Boundary terms in a cluster bound for the t–J model on the tetragonal lattice at n = 4/5

Spin-½ electrons move on an infinite three-dimensional lattice, and the operators c are projected so that no site is doubly occupied. The bond vectors, in the lattice basis, are of two types:
  α (in the layers): (1,0,0), (0,1,0), with t = 1, J = 0.3
  β (between layers): (0,0,1), with t = 0.8, J = 0.19
Each site has six bonds.

  H = Σ_bonds [−t T_ij + J(S_i·S_j − (1/4) n_i n_j)],

with T_ij = Σ_σ (c†_iσ c_jσ + h.c.), n_i = n_i↑ + n_i↓ and S_i the spin at i. There are n = 4/5 electrons per site, and e is the ground-state energy per site.

Take the cluster 011 021 101 110 111 121 211, with sites numbered 1 to 7 in that order. Sites are named by position, so 100 is the site at (1,0,0). Which equalities between the means of equivalent operators raise its lower bound on e most, once the weights of H's own terms are optimized?

Bounds are rounded outwards (lower ones down, upper ones up). Gaps and percentages come from the printed numbers.

Averaging a ground state over the lattice's symmetries keeps its energy and gives equivalent terms equal means. So if a cluster operator h has the same total coefficient, for each type of term, as one cell of H − μ Σ n_i, then e − 0.8μ = ⟨h⟩, which is at least the lowest level λ of h over all sectors of particle number and Sᶻ. Each bound has its own best μ, and a cluster's means refer to a mixture of the lowest states of h with the right density. The cluster has the bonds α 12 15 26 35 56 57, β 45. Equal weights give
  h = −(1/3)(T_12 + T_15 + T_26 + T_35 + T_56 + T_57) − 0.8 T_45 + 0.1(S_1·S_2 + S_1·S_5 + S_2·S_6 + S_3·S_5 + S_5·S_6 + S_5·S_7) − 0.025(n_1 n_2 + n_1 n_5 + n_2 n_6 + n_3 n_5 + n_5 n_6 + n_5 n_7) + 0.19 S_4·S_5 − 0.0475 n_4 n_5 − μ[(1/7)(n_1 + n_2 + n_3 + n_4 + n_5 + n_6 + n_7)],
and e ≥ −1.4443 at μ ≈ 2.61. The largest sector has 210 states. Some of the means that should agree are (uncertified)
  T_12 0.285, T_15 0.306, T_35 0.310;
  S_1·S_2 −0.358, S_1·S_5 −0.070, S_3·S_5 −0.122;
  n_1 n_2 0.675, n_1 n_5 0.442, n_3 n_5 0.494;
  n_1 0.845, n_2 0.821, n_3 0.945, n_4 0.652, n_5 0.548.
The optimized weights, at μ = 2.9, round to
  h = −0.42(T_12 + T_26)/2 − 0.93(T_15 + T_56)/2 − 0.65(T_35 + T_57)/2 − 0.8 T_45 + 0.05(S_1·S_2 + S_2·S_6)/2 + 0.29(S_1·S_5 + S_5·S_6)/2 + 0.26(S_3·S_5 + S_5·S_7)/2 + 0.19 S_4·S_5 + 0.02(n_1 n_2 + n_2 n_6)/2 − 0.04(n_1 n_5 + n_5 n_6)/2 − 0.13(n_3 n_5 + n_5 n_7)/2 − 0.0475 n_4 n_5 − 0.66(n_1 + n_6)/2 − 0.27 n_2 − 0.03(n_3 + n_7)/2 − 0.47 n_4 − 1.47 n_5.
With 0, 1, 2, … electrons the lowest levels are about 0.00, −2.18, −2.93, −3.30, −3.495, −3.527, −3.525, −3.38. The proved minimum gives e ≥ −3.5270 + 2.9 × 0.8 = −1.2070. A separate certificate, not shown, has less rounded coefficients, and its own minimum over all particle numbers gives −1.2051.

Upper bounds come from trial states. Uncorrelated sites, filled at random, have energy −0.1264. A Fermi sea with one fixed spin direction on each site (a net spin of 0.40 per site) gives e ≤ −0.6459. Separate rods holding 2/3 of the bonds, in matrix-product states of bond dimension 120, give e ≤ −0.7095. A gap is the distance from a lower bound to −0.7095, relative to the energy −0.1264 + 0.7095 = 0.5831 gained over the uncorrelated sites.

If operators F and G are equivalent in the lattice, a multiple of F − G may be added to h, and the best one forces ⟨F⟩ = ⟨G⟩. Below, operators are averaged over the permutations generated by (1 6)(3 7). We write S_ij = ½ c†_i σ c_j + h.c. (σ being the Pauli matrices). For the five types of operator whose means disagree most, among simple ones on up to three orbitals, imposing just the most violated relation gives
  S_3·S_7 − S_1·S_3, with mean 0.266: e ≥ −1.2034;
  n_1 S_3·S_7 − n_3 S_6·S_7, with mean 0.206: e ≥ −1.2033;
  n_4 S_3·S_7 − n_4 S_1·S_3, with mean 0.200: e ≥ −1.2034;
  n_5 S_3·S_7 − n_5 S_1·S_3, with mean 0.199: e ≥ −1.2034;
  n_1 T_67 − n_1 T_37, with mean 0.174: e ≥ −1.2038.
Each step below makes such trials and keeps the best, reoptimizing all coefficients. An arrow is a translation, and ~ another symmetry.
step | F | G | their sites | ⟨F⟩, ⟨G⟩ before | both after | lower bound | its rise as a share of the starting gap
1 | n_1 S_3·S_7 | n_3 S_6·S_7 | 011 101 211 ~ 101 121 211 | 0.097, −0.109 | −0.040 | −1.2033 | 0.4%
2 | S_1·S_56 | S_1·S_26 | 011 111 121 ~ 011 021 121 | 0.012, −0.060 | −0.020 | −1.1964 | 1.4%
3 | S_3·S_16 | S_3·S_67 | 101 011 121 ~ 101 121 211 | 0.051, −0.026 | 0.036 | −1.1954 | 0.2%
4 | S_4·S_37 | S_4·S_13 | 110 101 211 ~ 110 011 101 | 0.099, 0.010 | 0.072 | −1.1938 | 0.3%
5 | S_1·S_25 | S_5·S_37 | 011 021 111 ~ 111 101 211 | −0.071, −0.115 | −0.076 | −1.1918 | 0.4%
6 | T_25 | T_37 | 021 111 ~ 101 211 | −0.030, −0.223 | −0.025 | −1.1858 | 1.2%
7 | S_3·S_16 | S_1·S_37 | 101 011 121 ~ 011 101 211 | 0.024, −0.022 | 0.016 | −1.1845 | 0.3%
8 | n_4 T_37 | n_4 T_13 | 110 101 211 ~ 110 011 101 | −0.039, −0.079 | −0.049 | −1.1842 | 0.1%
9 | n_3 T_47 | n_3 T_14 | 101 110 211 ~ 101 011 110 | 0.080, 0.024 | 0.041 | −1.1840 | 0.04%

At step 2 the largest mismatch, 0.126 between n_2 S_1·S_6 and n_5 S_3·S_7, would have gained 0.0030, against 0.0069 for the one kept.

Optimizing the weights of H's terms imposes 10 relations and gives −1.2051. Whole families add to that:
family | more relations | lower bound | share of that gap closed
+ S_k·S_ij | 27 | −1.1787 | 5.3%
+ n_k T_ij | 27 | −1.1897 | 3.1%
+ n_k S_i·S_j | 27 | −1.1904 | 3.0%
+ S_i·S_j | 4 | −1.2016 | 0.7%
+ T_ij | 4 | −1.2016 | 0.7%
+ n_k n_i n_j | 9 | −1.2023 | 0.6%
+ n_i n_j | 4 | −1.2024 | 0.5%
+ the families on up to two orbitals together | 12 | −1.1983 | 1.4%
+ the families on up to three orbitals together | 102 | −1.1676 | 7.6%
The single families' largest mismatches at the optimized weights are S_3·S_57 0.039 against S_1·S_35 −0.065; n_1 T_67 0.026 against n_1 T_37 −0.148; n_1 S_3·S_7 0.097 against n_3 S_6·S_7 −0.109; S_3·S_7 0.128 against S_1·S_3 −0.138; T_13 0.022 against T_37 −0.150; n_1 n_3 n_4 0.451 against n_3 n_4 n_7 0.438; n_2 n_5 0.630 against n_3 n_7 0.617.
The last row took 7 s from a warm start, and the nine chosen relations reach 56% of its gain over their starting point.

The gap 0.4581 of the best bound splits among the terms of H by the difference of their uncertified means:
term | coefficient per site | mean in the bound | in the best trial state | part of the gap
T_ij on α bonds | −2 | 0.314 | 0.195 | 0.238
S_i·S_j on α bonds | 0.6 | −0.097 | −0.140 | −0.026
n_i n_j on α bonds | −0.15 | 0.615 | 0.629 | −0.002
T_ij on β bonds | −0.8 | 0.392 | 0.144 | 0.198
S_i·S_j on β bonds | 0.19 | −0.249 | 0.019 | 0.051
n_i n_j on β bonds | −0.0475 | 0.603 | 0.628 | −0.001

Result: −1.1676 ≤ e ≤ −0.7095, a gap of 79%. The lower bound comes from adding the families on up to three orbitals together, by a separate certificate that is not shown. The best mean-field energy found, −0.6459, is too high by 0.0636 to 0.5217.